Delsarte–Yudin and Cohn–Woo three-point bounds for 26 axes on ℝP⁹ with the Coulomb repulsion 1/r

N = 26 undirected axes in ℝ¹⁰ act as classical particles. Two at an angle θ have the distance r = sin θ. The energy E sums 1/r over all 325 pairs, and E₀ is its minimum.

Bounds are rounded outwards (lower ones down, upper ones up). The percentages that pairs and triples leave or close come from the printed bounds.

With t = cos²θ, a pair has f(t) = 1/(1 − t)^(1/2). The zonal polynomials of ℝP⁹ are P₁ = (10t − 1)/9, P₂ = (56t² − 24t + 1)/33, P₃ = (1344t³ − 1120t² + 210t − 5)/429, P₄ = (8448t⁴ − 10752t³ + 4032t² − 448t + 7)/1287, … By the addition theorem, each structure factor S_k = 1 + (1/13) Σ_pairs P_k(t) is a sum of squares. For h = Σ c_k P_k,
E = 338 c₀ − 13 h(1) + Σ_pairs (f − h) + 13 Σ_(k≥1) c_k S_k,
so E₀ ≥ 338 c₀ − 13 h(1) if h ≤ f and c₁, c₂, … ≥ 0.

Where should h touch f? The uniform moments are ⟨t^j⟩ = 1/10, 1/40, … If S₁ to S_m vanished, a particle's 25 partners would have Σ t^j = 26⟨t^j⟩ − 1 = 8/5, −7/20, … up to j = m. Rule m, the Gauss or Radau quadrature for these sums, puts w partners at each root t of a polynomial. As f's derivatives are nonnegative, its Hermite interpolant there is an h ≤ f. Each has c_k ≥ 0, and proves E₀ ≥ 13 Σ w f. The last column is the rule's own 1 + Σ w P_(m+1)(t), which no real configuration can make negative. All entries are calculated from the unrounded t and w.
m | polynomial | t (w) | f(t) | lower bound | S_(m+1)
1 | 125t − 8 | 0.064 (25) | 1.034 | 335.9274 | 0.77
At m = 2, the rule has a root outside (0, 1). Rule 1 has S₃ = 1.2, S₄ = 0.85, S₅ = 1.1, S₆ = 0.97, S₇ = 1.0, and nothing negative up to k = 12, so by duality those degrees add nothing.

The tangent at t = 0.06 is, to 6 decimals,
h = 1.031421 + 0.548628(t − 0.06)
= 0.998504 + 0.548628t
= 1.053366 + 0.493765 P₁.
Here f − h = (t − 0.06)² f⁽²⁾(ξ)/2 ≥ 0, h(1) = 1.54713 and E₀ ≥ 335.925.

Rule 1 needs equiangular axes with Σ_z (x·z)(z·y) = (13/5) x·y. Among the 24 triangles on a pair, positive minus negative products of cosines would number (3/5)/√t = 2.3717, so 13.1859 would be positive, which isn't an integer. About one particle, each of its partners would see others at azimuthal cosines 0.202 (×13.186), −0.339 (×10.814), so (from the unrounded values) their structure factors on S⁸ would start 0, 0, 0.95, 0.73, 1.21, 1.27.

For three distinct particles x, y, z let u = x·y, v = x·z, p = y·z − uv and q = (1 − u²)(1 − v²). The zonal polynomials of the azimuths about x become Q₀ = 1, Q₁ = p, Q₂ = (9p² − q)/8, Q₃ = (11p³ − 3pq)/8, Q₄ = (143p⁴ − 66p²q + 3q²)/80, Q₅ = (39p⁵ − 26p³q + 3pq²)/16, … Averaged over triples, for i, j of the parity of k, M_k[i, j] = 24⟨u^i v^j Q_k⟩ + ⟨u^(i+j) (1 − u²)^k⟩ is positive semidefinite, by the same addition theorem, and the Gram determinant requires q ≥ p². A semidefinite program adds this up to total degree D, and interval arithmetic verifies its bound (D = 20 lost precision and is left out).
D | moments | nearest shells t (w) with w > 0.06, uncertified | lower bound | seconds
8 | 14 | 0.06 (25) | no gain | 0.1
12 | 33 | 0.06 (25) | no gain | 0.2
16 | 63 | 0.06 (25) | no gain | 0.6

The best of 1000 numerical descents has, numerically, 2 kinds of site (20 + 6). Its pairs lie at t = 0.002 (×10), 1/25 (×15), 0.060 (×60), 0.062 (×60), 0.070 (×120), 0.074 (×60), where f = 1.001, 1.021, 1.032, 1.032, 1.037, 1.039 (at the unrounded t). Its verified energy gives 335.9274 ≤ E₀ ≤ 335.9529. Random positions average 345.905, so the correlation energy (the amount that the upper bound saves) is 9.952. Pairs alone leave 0.26% of the correlation energy. Triples close 0% of that at D = 8, 0% at D = 12 and 0% at D = 16, leaving 0.26%.